Testing a bound from the variance for a particle on the 3-sphere

(a) A particle on the unit 3-sphere has H = −∇² + V with V = cos²θ − 10 cos³θ (ħ²/2m = 1), where θ is the angle from a pole. E₀ is its lowest energy. The ground state has no node, so work among functions of θ alone. Here ∇²ψ = ψ″ + 2ψ′ cot θ, with weight sin²θ. With c = cos θ ∈ [−1, 1], V = c² − 10c³. The state ψ = 1 − c has mean energy η and variance σ². Let C = η − σ²/3, which is Temple's formula with the free problem's first spacing. Prove or refute the claim E₀ ≥ C.
(b) As in (a), with V = 6 cos²θ − 10 cos³θ (which becomes 6c² − 10c³).

Bounds are rounded outwards (lower ones down, upper ones up), and in the proof C is rounded towards E₀. Gaps and percentages come from the rounded numbers as printed.

(a) For ψ = 1 − c, (H − 3)ψ = 10c⁴ − 11c³ + c² − 3. Averaging over the normalized measure, ⟨cⁿ⁺²⟩/⟨cⁿ⟩ = (n + 1)/(n + 4) and odd moments vanish, so ⟨c²⟩ = 1/4, ⟨c⁴⟩ = 1/8, ⟨c⁶⟩ = 5/64 and ⟨c⁸⟩ = 7/128. Then
  ‖ψ‖² = ⟨c² − 2c + 1⟩ = 1/4 + 1 = 5/4
  (ψ, (H − 3)ψ) = ⟨−10c⁵ + 21c⁴ − 12c³ + c² + 3c − 3⟩ = 21/8 + 1/4 − 3 = −1/8
  ‖(H − 3)ψ‖² = ⟨100c⁸ − 220c⁷ + 141c⁶ − 22c⁵ − 59c⁴ + 66c³ − 6c² + 9⟩ = 175/32 + 705/64 − 59/8 − 3/2 + 9 = 1063/64
so η = 3 + (−1/8)/(5/4) = 29/10 and σ² = (1063/64)/(5/4) − (1/10)² = 5311/400. So C = 29/10 − (5311/400)/3 = −1831/1200 > −1.526. Temple's inequality would need a proof that the rest of the spectrum in this sector lies above 29/10 + 3 = 59/10.

Take ψ = 1 + c + 3c²/2 + 3c³/2, so that ψ′ = (−9c²/2 − 3c − 1) sin θ. Averaging over the normalized measure, ⟨cⁿ⁺²⟩/⟨cⁿ⟩ = (n + 1)/(n + 4) and odd moments vanish, so ⟨c²⟩ = 1/4, ⟨c⁴⟩ = 1/8, ⟨c⁶⟩ = 5/64 and ⟨c⁸⟩ = 7/128. Then
  norm = ⟨9c⁶/4 + 9c⁵/2 + 21c⁴/4 + 6c³ + 4c² + 2c + 1⟩ = 45/256 + 21/32 + 1 + 1 = 725/256
  kinetic = ⟨−81c⁶/4 − 27c⁵ + 9c⁴/4 + 21c³ + 17c² + 6c + 1⟩ = −405/256 + 9/32 + 17/4 + 1 = 1011/256
  potential = ⟨−45c⁹/2 − 171c⁸/4 − 48c⁷ − 219c⁶/4 − 34c⁵ − 16c⁴ − 8c³ + c²⟩ = −1197/512 − 1095/256 − 2 + 1/4 = −4283/512
and E₀ ≤ (1011/256 − 4283/512)/(725/256) = −2261/1450 < −1.559. That is less than C, so the claim is false.

A valid lower bound. For real W(θ), integrating ‖ψ′ + Wψ‖² by parts gives H = A†A + U, with A = d/dθ + W and U = V + div W − W², where div W = W′ + 2W cot θ. As A†A ≥ 0, E₀ ≥ inf U, and a number lies under U if the difference can be written with no negative term. With W = (kc² + bc + a) sin θ, U = k²c⁶ + 2bkc⁵ + (2ak + b² − k²)c⁴ + (2ab − 2bk + 5k − 10)c³ + (a² − 2ak − b² + 4b + 1)c² + (−2ab + 3a − 2k)c − a² − b, and inf U is largest near a = 1.10, b = 0.524 and k = 0.912. For W = (c² + c/2 + 11/10) sin θ,
  div W = 5c³ + 2c² + 13c/10 − 1/2 and W² = −c⁶ − c⁵ − 29c⁴/20 − c³/10 + 31c²/25 + 11c/10 + 121/100
  U = c⁶ + c⁵ + 29c⁴/20 − 49c³/10 + 44c²/25 + c/5 − 171/100
  U + 71/40 = (c − 3/4)²[c²(c + 5/4)² + (123/40)(c + 13/123)² + 60167/787200] + c²/64 + (7c/12800 + 11/4096) ≥ 0
so E₀ ≥ −71/40 = −1.775.

So −1.775 ≤ E₀ ≤ −1.559, a gap of 2.9% of the zero-point energy (7.38). Numerically (uncertified) E₀ ≈ −1.6161. On the same scale the lower bound misses it by 2.2%, and the upper by 0.77%. C ≈ −1.5258 lies above the numerical E₀ by 1.2% of that scale. The next level in this sector is near 2.82, against η ≈ 2.90.

(b) For ψ = 1 − c, (H − 4)ψ = 10c⁴ − 16c³ + 6c² + c − 4. Averaging over the normalized measure, ⟨cⁿ⁺²⟩/⟨cⁿ⟩ = (n + 1)/(n + 4) and odd moments vanish, so ⟨c²⟩ = 1/4, ⟨c⁴⟩ = 1/8, ⟨c⁶⟩ = 5/64 and ⟨c⁸⟩ = 7/128. Then
  ‖ψ‖² = ⟨c² − 2c + 1⟩ = 1/4 + 1 = 5/4
  (ψ, (H − 4)ψ) = ⟨−10c⁵ + 26c⁴ − 22c³ + 5c² + 5c − 4⟩ = 13/4 + 5/4 − 4 = 1/2
  ‖(H − 4)ψ‖² = ⟨100c⁸ − 320c⁷ + 376c⁶ − 172c⁵ − 76c⁴ + 140c³ − 47c² − 8c + 16⟩ = 175/32 + 235/8 − 19/2 − 47/4 + 16 = 947/32
so η = 4 + (1/2)/(5/4) = 22/5 and σ² = (947/32)/(5/4) − (2/5)² = 4703/200. So C = 22/5 − (4703/200)/3 = −2063/600 < −3.43. Temple's inequality would need a proof that the rest of the spectrum in this sector lies above 22/5 + 3 = 37/5.

With W = ac² sin θ, U = a²c⁶ − a²c⁴ + (5a − 10)c³ + 6c² − 2ac, and inf U is largest near a = 1.25. For W = (3c²/2) sin θ,
  div W = 15c³/2 − 3c and W² = 9c⁴/4 − 9c⁶/4
  U = 9c⁶/4 − 9c⁴/4 − 5c³/2 + 6c² − 3c
  U + 1/2 = 9c⁶/4 − 9c⁴/4 − 5c³/2 + 6c² − 3c + 1/2 = (c − 1/3)²[(c − 2/3)²[(9/4)(c + 1)² + 5/4] + (101/48 − c)] + (1/16)(c − 11/9)² ≥ 0
so E₀ ≥ −1/2 = −0.5. That exceeds C, so the claim is true here.

Upper bound. The mean energy of any trial state is at least E₀. Take ψ = 1 + c, so that ψ′ = −sin θ. Averaging over the normalized measure, ⟨cⁿ⁺²⟩/⟨cⁿ⟩ = (n + 1)/(n + 4) and odd moments vanish, so ⟨c²⟩ = 1/4 and ⟨c⁴⟩ = 1/8. Then
  norm = ⟨c² + 2c + 1⟩ = 1/4 + 1 = 5/4
  kinetic = ⟨−c² + 1⟩ = −1/4 + 1 = 3/4
  potential = ⟨−10c⁵ − 14c⁴ + 2c³ + 6c²⟩ = −7/4 + 3/2 = −1/4
and E₀ ≤ (3/4 − 1/4)/(5/4) = 2/5 = 0.4.

So −0.50 ≤ E₀ ≤ 0.40, a gap of 21% of the zero-point energy (4.35). Numerically (uncertified) E₀ ≈ 0.349. On the same scale the lower bound misses it by 20%, and the upper by 1.2%. C ≈ −3.438 lies below the numerical E₀ by 87% of that scale. The next level in this sector is near 4.55, against η ≈ 4.40.